Casimir bounds for Mn₁₂ as a 12-site fragment of the square lattice

Sites 1, 4, 6, 7, 8, 10, 11, 12 are Mn⁴⁺ (s = 3/2); sites 2, 3, 5, 9 are Mn³⁺ (s = 2). H = Σ J Sᵢ·Sⱼ over 14 bonds (model values, cm⁻¹):
J = 40 on 1–2, 2–4, 3–4, 3–6, 5–6, 5–10, 8–9, 9–10
J = −20 on 4–7, 6–7, 6–11, 7–12, 10–11, 11–12
Bound E₀, the lowest of its 4.1×10⁷ energies, by splitting H into solvable pieces.

Bounds, including those in the coupled state's steps, are rounded outwards (lower ones down, upper ones up). Gaps, the slack and its shares come from the printed numbers.

If H is a sum of pieces, E₀ is at least the sum of their lowest eigenvalues. S(A) sums the spins on the sites A, so S(A)² = Σ s(s+1) + 2Σ Sᵢ·Sⱼ. Two such spins of sizes a and b, coupled to c (written a ⊗ b → c), have S(A)·S(B) = [c(c+1) − a(a+1) − b(b+1)]/2. Images are under (1 8)(2 9)(3 5)(4 10)(7 11).

Minimizing each bond, E₀ ≥ −8×40×(3/2)×(2 + 1) − 6×20×(3/2)×(3/2) = −1710. That would need S₄·S(2,3) = −2×4.5 = −9, below its minimum −7.5.

A star is a site with some of its neighbours. A linear program shares the couplings among stars:
  40 S₄·S(2,3) ≥ −40×(3/2)×(4 + 1) = −300; likewise S₁₀·S(5,9)
  40 S₆·S(3,5) ≥ −40×(3/2)×(4 + 1) = −300
  40 S₁·S₂ ≥ −40×(3/2)×(2 + 1) = −180; likewise S₈·S₉
  −20 S₄·S₇ ≥ −20×(3/2)×(3/2) = −45; likewise S₁₀·S₁₁
  −20 S₆·S₇ ≥ −20×(3/2)×(3/2) = −45; likewise S₆·S₁₁
  −20 S₇·S₁₂ ≥ −20×(3/2)×(3/2) = −45; likewise S₁₁·S₁₂
So E₀ ≥ −2×300 − 300 − 2×180 − 2×45 − 2×45 − 2×45 = −1530. Bicliques such as S(3,7)·S(4,6) gain nothing.

Any state's mean energy bounds E₀ from above. A collinear state with 2, 3, 5, 9 down satisfies every bond and gives −8×120 − 6×45 = −1230. In a coupled state Sᵢ acts as gᵢS(A) (projection theorem), with g = 1 at first. Joining A to B adds the energy K times the product S(A)·S(B), where K = Σ J gᵢgⱼ over the bonds between them:
  Align S(6,7,12) to 9/2: g = 1/3, inner bonds −2×20×2.25 = −90.
  Align S(8,10,11) to 9/2: g = 1/3, inner bonds −20×2.25 = −45.
  S(8,10,11) with S₉, 9/2 ⊗ 2 → 5/2: product (8.75 − 24.75 − 6)/2 = −11, K = 2×40×(1/3) = 80/3, energy −880/3; g scales by (24.75 − 11)/8.75 = 11/7 and −4/7.
  S(6,7,12) with S(8,9,10,11), 9/2 ⊗ 5/2 → 7: product (56 − 24.75 − 8.75)/2 = 11.25, K = −2×20×(1/3)×(11/21) = −440/63, energy −550/7; g scales by (24.75 + 11.25)/56 = 9/14 and 5/14.
  S₅ with S(6…12), 2 ⊗ 7 → 5: product (30 − 6 − 56)/2 = −16, K = 40×(3/14) + 40×(55/294) = 2360/147, energy < −256.87; g scales by (6 − 16)/30 = −1/3 and 4/3.
  S₄ with S(5…12), 3/2 ⊗ 5 → 13/2: product (48.75 − 3.75 − 30)/2 = 7.5, K = −20×(2/7) = −40/7, energy −300/7; g scales by (3.75 + 7.5)/48.75 = 3/13 and 10/13.
  S₃ with S(4…12), 2 ⊗ 13/2 → 9/2: product (24.75 − 6 − 48.75)/2 = −15, K = 40×(3/13) + 40×(20/91) = 1640/91, energy −24600/91; g scales by (6 − 15)/24.75 = −4/11 and 15/11.
  S₁ with S(3…12), 3/2 ⊗ 9/2 → 6: product (42 − 3.75 − 24.75)/2 = 6.75, K = 0, energy 0; g scales by (3.75 + 6.75)/42 = 1/4 and 3/4.
  S(1,3…12) with S₂, 6 ⊗ 2 → 4: product (20 − 42 − 6)/2 = −14, K = 40×(1/4) + 40×(135/572) = 2780/143, energy < −272.16.
So E₀ ≤ −90 − 45 − 880/3 − 550/7 − 256.87 − 300/7 − 24600/91 − 272.16 < −1349.1, with S = 4.

method | certified E₀ | relative gap to −1439.1
14 bonds | ≥ −1710.0 | 19%
+ 32 stars | ≥ −1530.0 | 6.3%
+ 3 bicliques | ≥ −1530.0 | 6.3%
+ mixtures of S(A)², S(B)², S(A)·S(B) on pairs, ≤ 6 connected sites, stars or bicliques (0.2 s) | ≥ −1530.0 | 6.3%
SDP, ⟨O†O⟩ ≥ 0 for O linear in the spins (36 moments, <0.1 s) | ≥ −1967.9 | 37%
SDP, O quadratic (1167 moments, 1 s) | ≥ −1445.1 | 0.42%
collinear | ≤ −1230.0 | 15%
coupled | ≤ −1349.1 | 6.3%
matrix-product state (80 multiplets kept, S = 4, 2 s) | ≤ −1439.1 | 0

Uncertified ⟨Sᵢ·Sⱼ⟩, averaged over images, in the matrix-product state (coupled state in brackets): −4.19 (−3.58) on 1–2, −3.45 (−3.49) on 2–4, −3.63 (−3.23) on 3–4, −3.55 (−3.36) on 3–6, 2.02 (2.20) on 4–7, 2.10 (2.11) on 6–7, 2.22 (2.11) on 7–12. The last split's slack, −1439.1 + 1530 = 90.9, divides among its pieces by how far their means in that state (from unrounded correlations) exceed their minima:
piece | mean | minimum | share with images
40 S₄·S(2,3) | −283.4 | −300 | 37%
40 S₁·S₂ | −167.5 | −180 | 28%
40 S₆·S(3,5) | −283.7 | −300 | 18%
−20 S₄·S₇ | −40.4 | −45 | 10%
−20 S₆·S₇ | −42.0 | −45 | 7%
−20 S₇·S₁₂ | −44.41 | −45 | 1%
Rounding makes the shares total 101%.